9 repelling beads joined by 11 springs into two beads bridged by strands of 2, 2, 2 and 5 springs

Classical beads a to i move in a plane. Each of the springs ab, ad, ae, ai, bc, cd, ce, cf, fg, gh, hi has the energy r²/2, and each of the 36 pairs of beads adds −ln r, r being their distance. Springs can cross. Enclose the lowest energy E₀.

Bounds are rounded outwards (lower ones down, upper ones up), the best c down, and energies in other dimensions up. Unless stated otherwise, gaps come from the printed bounds.

For any w > 0, −ln r ≥ m(w) − wr²/2 with m = (1 + ln w)/2, and equality at w = 1/r². Giving each pair a weight w leaves Σ m(w) plus a quadratic form in the positions, with the matrix Ω = L − L(w), where L is the springs' graph Laplacian and L(w) that of the weights. So Ω ⪰ 0 proves E₀ ≥ Σ m(w).

Equal weights. The degrees are 4, 2, 4, 2, 2, 2, 2, 2, 2, and det(λ − L) = λ(λ − 2)²(λ³ − 9λ² + 20λ − 9)(λ³ − 9λ² + 24λ − 17). Its lowest nonzero root, 0.6023, must cover the eigenvalue 9w of L(w), so w = 0.06692 (rounded down) and E₀ ≥ −30.68.

Paths. There are 11, 14, 11 pairs at graph distances D = 1, 2, 3. Try w = c/D². By Cauchy–Schwarz a pair's r² is at most D times the sum of r² along a shortest path, so it loads each spring there by c/D, shared equally among such paths. The loads, divided by c, are
ai cf: 1 + 4/2 + 5/3 = 4.6667
fg hi: 1 + 2/2 + 5/3 = 3.6667
gh: 1 + 2/2 + 3/3 = 3
ab ad ae bc cd ce: 1 + (7/3)/2 + (5/3)/3 = 2.7222
Loads up to 1 keep Ω ⪰ 0, so c ≈ 0.2143. The unrounded c gives m ≈ −0.2702, −0.9634, −1.3688 and E₀ ≥ −31.52. Testing Ω directly allows c = 0.3102, for −24.86.

Free weights. E is convex in the Gram matrix of the beads, so its minimum in 8 dimensions is easy to find, and its unrounded distances give the best w, here rounded down.
pairs | D | r | w | m | r in 2D
ab ad ae bc cd ce | 1 | 1.540 | 0.421 | 0.0674 | 1.03–2.03
ai cf | 1 | 2.449 | 0.166 | −0.3979 | 2.48
fg hi | 1 | 1.886 | 0.281 | −0.1347 | 1.91
gh | 1 | 1.630 | 0.376 | 0.0109 | 1.68
ac | 2 | 1.721 | 0.337 | −0.0438 | 1.96
ah cg | 2 | 4.056 | 0.0607 | −0.9009 | 4.09
bd be de | 2 | 1.802 | 0.307 | −0.0905 | 1.29–1.65
bf bi df di ef ei | 2 | 3.619 | 0.0763 | −0.7865 | 2.68–4.29
fh gi | 2 | 2.957 | 0.114 | −0.5858 | 3.06
af ci | 3 | 3.388 | 0.0871 | −0.7203 | 3.58
ag ch | 3 | 4.388 | 0.0519 | −0.9792 | 4.48
bg bh dg dh eg eh | 3 | 4.975 | 0.0403 | −1.1057 | 3.88–5.51
fi | 3 | 3.184 | 0.0986 | −0.6583 | 3.38
Ω has the diagonal 2.034, 0.311, 2.034, 0.311, 0.311, 1.024, 0.996, 0.996, 1.024, and exact elimination finds only the positive pivots 2.03, 0.146, 0.380, 0.007, 0.006, 0.216, 0.007, 0.007. So E₀ ≥ −19.35. Weights of 14 digits (<0.01 s) give −19.32, and with the best of 150 descents in 2D,
−19.32 ≤ E₀ ≤ −18.30.

Relative to the spring energy, which the virial theorem fixes at 18, the gap is 69% with equal weights, 73% with paths, 36% with the best c and 5.7% with free weights. The relaxed optimum spans 4 dimensions (numerically), with Σx² = 33.1, 7.88, 1.62, 1.62 along its principal axes. The trial has Σx² = 34.8, 9.90. Of the gap, from unrounded values, 1.2% is the quadratic form Ω, and the tangents lose 98.8%, led by the rows of ab (50.2%), bf (21.4%) and bg (13.5%). The best energies found in 1D (−13.62) and in 3D (−19.10) obey the same bound.